The Neumann gap of a polyomino of 21 squares

· · · · · A · ·
· · · · · B · ·
· · · · C D E F
G · · H I · · ·
J K L M N · · ·
O · · P · · · ·
Q · R S T U · ·

With ∂ψ/∂n = 0 on the boundary of these 21 unit squares, the continuum −∇² has λ₁ = 0. Bound λ₂. Where does the comparison with a graph lose?

Bounds are rounded outwards (lower ones down, upper ones up). Widths come from the printed bounds.

Let m be the mean of ψ on a square. Over adjacent pairs, Σ(m − m′)² ≤ ∫|∇ψ|², and the variance within the squares is at most ∫|∇ψ|²/π². Adding the variances between and within them gives 1/λ₂ ≤ 1/a + 1/π², where a is the gap of the squares' graph Laplacian.

Dropping IN leaves a tree. Join every pair of squares by its path. By Cauchy–Schwarz, 21/a is at most the largest total length of the paths through one link.

link | smaller side | sizes | each side's summed distances to it | total length
HM | ABCDEFHI | 8, 13 | 24, 33 | 8×13 + 13×24 + 8×33 = 680
HI | ABCDEFI | 7, 14 | 17, 46 | 7×14 + 14×17 + 7×46 = 658
CI | ABCDEF | 6, 15 | 11, 60 | 6×15 + 15×11 + 6×60 = 615
LM | GJKLOQ | 6, 15 | 13, 46 | 6×15 + 15×13 + 6×46 = 561
CD | ABDEF | 5, 16 | 6, 75 | 5×16 + 16×6 + 5×75 = 551
KL | GJKOQ | 5, 16 | 8, 61 | 5×16 + 16×8 + 5×61 = 513
MP | PRSTU | 5, 16 | 8, 52 | 5×16 + 16×8 + 5×52 = 468
JK | GJOQ | 4, 17 | 4, 77 | 4×17 + 17×4 + 4×77 = 444
PS | RSTU | 4, 17 | 4, 68 | 4×17 + 17×4 + 4×68 = 408
JO | OQ | 2, 19 | 1, 95 | 2×19 + 19×1 + 2×95 = 247
BD | AB | 2, 19 | 1, 94 | 2×19 + 19×1 + 2×94 = 245
DE | EF | 2, 19 | 1, 94 | 2×19 + 19×1 + 2×94 = 245
ST | TU | 2, 19 | 1, 86 | 2×19 + 19×1 + 2×86 = 229
OQ | Q | 1, 20 | 0, 114 | 20 + 114 = 134
AB | A | 1, 20 | 0, 113 | 20 + 113 = 133
EF | F | 1, 20 | 0, 113 | 20 + 113 = 133
TU | U | 1, 20 | 0, 105 | 20 + 105 = 125
GJ | G | 1, 20 | 0, 97 | 20 + 97 = 117
RS | R | 1, 20 | 0, 88 | 20 + 88 = 108
MN | N | 1, 20 | 0, 64 | 20 + 64 = 84

So a ≥ 21/680 and λ₂ ≥ 0.0307. The full Laplacian has the diagonal (1, 2, 2, 3, 2, 1, 1, 2, 3, 3, 2, 2, 4, 2, 2, 2, 1, 1, 3, 2, 1). With 0.0588 taken off it, the pivots are 0.941, 0.879, 1.94, 1.29, 1.16, 0.083, 0.941, 1.94, 0.142, 1.88, 1.41, 1.23, 0.747, −33.7, 1.07, 1.74, 0.0072, 0.941, 1.15, 1.07, 0.0072. Only N's is negative, so a > 0.0588 and λ₂ ≥ 0.0584. From above, try a bilinear ψ with these corner values:

  ·   ·   ·   ·   · −20 −20   ·   ·
  ·   ·   ·   ·   · −19 −19   ·   ·
  ·   ·   ·   · −12 −15 −18 −21 −22
 20  20   ·  −3  −7 −12 −18 −21 −22
 20  18  11   1  −3  −5   ·   ·   ·
 21  19  11   3   0  −3   ·   ·   ·
 23  23   2   2   2   3   3   ·   ·
 24  24   2   2   3   3   3   ·   ·

Summed from A to U, ∫|∇ψ|² = (6 + 60 + 196 + 144 + 54 + 6 + 16 + 192 + 264 + 30 + 340 + 496 + 112 + 76 + 64 + 24 + 6 + 0 + 4 + 4 + 0)/6 = 349, ∫ψ² = (13692 + 11370 + 4858 + 9000 + 13716 + 16644 + 13696 + 420 + 1770 + 13704 + 8002 + 1768 + 58 + 310 + 16672 + 120 + 19884 + 144 + 184 + 274 + 324)/36 = 8145/2 and ∫ψ = −3/4. Without its mean, ψ gives λ₂ ≤ 0.0857. On triangles of diameter h, Crouzeix–Raviart elements with Liu's correction, and conforming linear ones, give these lower and upper bounds:

h | edges | lower | upper | width/upper | time
1 | 147 | 0.0665 | 0.0859 | 23% | 8 ms
1/2 | 546 | 0.0712 | 0.0790 | 9.9% | 20 ms
1/4 | 2100 | 0.0733 | 0.0765 | 4.2% | 40 ms
1/8 | 8232 | 0.0742 | 0.0755 | 1.7% | 0.3 s (also bounding λ₃ to λ₆)

Test each step on an accurate normalized trial state, of energy 0.07482 (uncertified). Its Σ(m − m′)² is 0.0602, which is 80% of that energy. Its means carry 99.4% of the norm, and their Rayleigh quotient on the graph is 0.0606, against a ≈ 0.0589. The largest jumps in m are 0.11 at KL, 0.099 at LM, 0.085 at CI and 0.076 at JK.